Two qubits, and one mode with rotating-wave coupling

With Pauli matrices X, Y, Z and an untruncated oscillator a, in units of a's quantum,
H = 0.5(Z₁ + Z₂) + a†a + [(0.6(X₁ − X₂) − 0.6i(Y₁ − Y₂))a† + h.c.].
Bound the ground energy E from below, by sums of squares and by constraints on the ground state's moments.

Bounds are rounded outwards (lower ones down, upper ones up). Gaps and percentages come from the printed numbers.

H is real and commutes with Z₁Z₂(−1)^(a†a) and the relabelling (2 → 1, 1 → 2, a → −a). A Ritz state with up to 2 quanta gives E ≤ −1.93938769, which is S ≈ 0.939 below the uncoupled level at −1.000. Dropping the square A†A with A = 0.6(X₁ − X₂) − 0.6i(Y₁ − Y₂) + a leaves −1.44 − 0.22(Z₁ + Z₂) + 0.72(X₁X₂ + Y₁Y₂), so E ≥ −2.8800, a gap of 1.0 S.

Any other squares A†A may be dropped too, if what remains acts on the qubits alone. Letting A combine a, a† and qubit operators of the same symmetry gives −2.1842, closing 74% of that gap. Further terms in A, the best pair first, with the runners-up in brackets:
Z₁Z₂a and Z₁Z₂a†: −2.0839, 85% closed (in their place, the pair with X₁X₂a would reach about −2.1060 and that with Y₁Y₂a −2.1060).
(Z₁a + Z₂a) and (Z₁a† + Z₂a†): −1.93938770, 99.999999% closed (in their place, the pair with X₁X₂a would reach about −2.08380797 and that with (i(X₁Y₂a + Y₁X₂a)) −2.08380769).

Pruned and rounded, such a certificate is H = R + Σ Qᵢⱼvᵢ†vⱼ, with Q positive semidefinite and given by its lower triangle:
v = (X₁ − X₂, i(Y₁ − Y₂), X₁Z₂ − Z₁X₂, a, a†, Z₁a + Z₂a, Z₁a† + Z₂a†, Z₁Z₂a, Z₁Z₂a†),
Q = [0.368; −0.124, 0.125; 0, −0.081, 0.083; 0.351, −0.187, 0.067, 0.393; 0.249, −0.018, −0.067, 0.184, 0.227; −0.149, 0.051, 0, −0.143, −0.102, 0.063; 0.149, −0.051, 0, 0.143, 0.102, −0.061, 0.063; −0.053, 0.084, −0.066, −0.104, 0.02, 0.021, −0.021, 0.064; 0.049, −0.084, 0.067, 0.102, −0.022, −0.02, 0.02, −0.062, 0.064].
Expanding reproduces H's terms with oscillators, here up to adjoints and relabelling:
X₁a: 0.351 + 0.249 + 0.051 − 0.051 = 0.6
iY₁a: 0.149 + 0.149 + 0.187 − 0.018 + 0.066 + 0.067 = 0.6
a†a: 0.393 + 0.227 + 2·0.063 + 2·0.063 + 0.064 + 0.064 = 1
X₁Z₂a: −0.149 + 0.149 + 0.084 − 0.084 + 0.067 − 0.067 = 0
iY₁Z₂a: 0.053 + 0.049 − 0.051 − 0.051 = 0
a²: 0.184 − 2·0.061 − 0.062 = 0
Z₁a²: 0.143 − 0.102 − 0.02 − 0.021 = 0
Z₁a†a: −2·0.143 + 2·0.102 + 2·0.021 + 2·0.02 = 0
Z₁Z₂a²: 0.102 + 0.02 − 2·0.061 = 0
Z₁Z₂a†a: −2·0.104 − 2·0.022 + 2·0.063 + 2·0.063 = 0
What remains is R = −1.569 + 0.008(Z₁ + Z₂) + 0.412X₁X₂ + 0.416Y₁Y₂ − 0.406Z₁Z₂, whose lowest eigenvalue gives E ≥ −1.992. This short version closes 94% of the first gap.

Allowing every A that is linear in the oscillator is the same as minimizing ⟨H⟩ over moments of degree 2 with all ⟨A†A⟩ ≥ 0, and gives −1.93938770. An eigenstate also has ⟨[H, O]⟩ = 0.
A ground state has ⟨O†[H, O]⟩ ≥ 0 as well, since O cannot lower its energy. One case limits the fourth moment:
O = a²: ⟨1.2(X₁a†²a − X₂a†²a) − 1.2i(Y₁a†²a − Y₂a†²a) + 2a†²a²⟩ ≤ 0.

With O running over the products whose commutator fits the degree, and ⟨Oᵢ†[H, Oⱼ]⟩ a positive matrix, these constraints leave the bound at −1.93938770, a gap of 1.1e-8 S, both at degree 2 (19 moments, 30 ms) and at degree 4 (44 moments, 80 ms). The solver's residuals are bounded with the ground state's ‖aᵏψ‖ ≤ 2.4ᵏ, which follows from taking those powers for O. Maximizing ⟨H⟩ under all the constraints gives E ≤ −1.75 with no trial state.

With ⟨H⟩ held below the Ritz bound, the squares and commutators of degree 4, with the limits on fourth moments, enclose these moments of the equal mixture of ground states:
moment | optimum with squares of degree 2 (uncertified) | proved
⟨Z₁⟩ | −0.167 | [−0.1667, −0.1666]
⟨X₁a⟩ | −0.612 | [−0.6124, −0.6123]
⟨iY₁a⟩ | −0.612 | [−0.6124, −0.6123]
⟨a²⟩ | within 1e-4 of 0 | [−0.0001, 0.0001]
⟨a†a⟩ | 1.167 | [1.1666, 1.1668]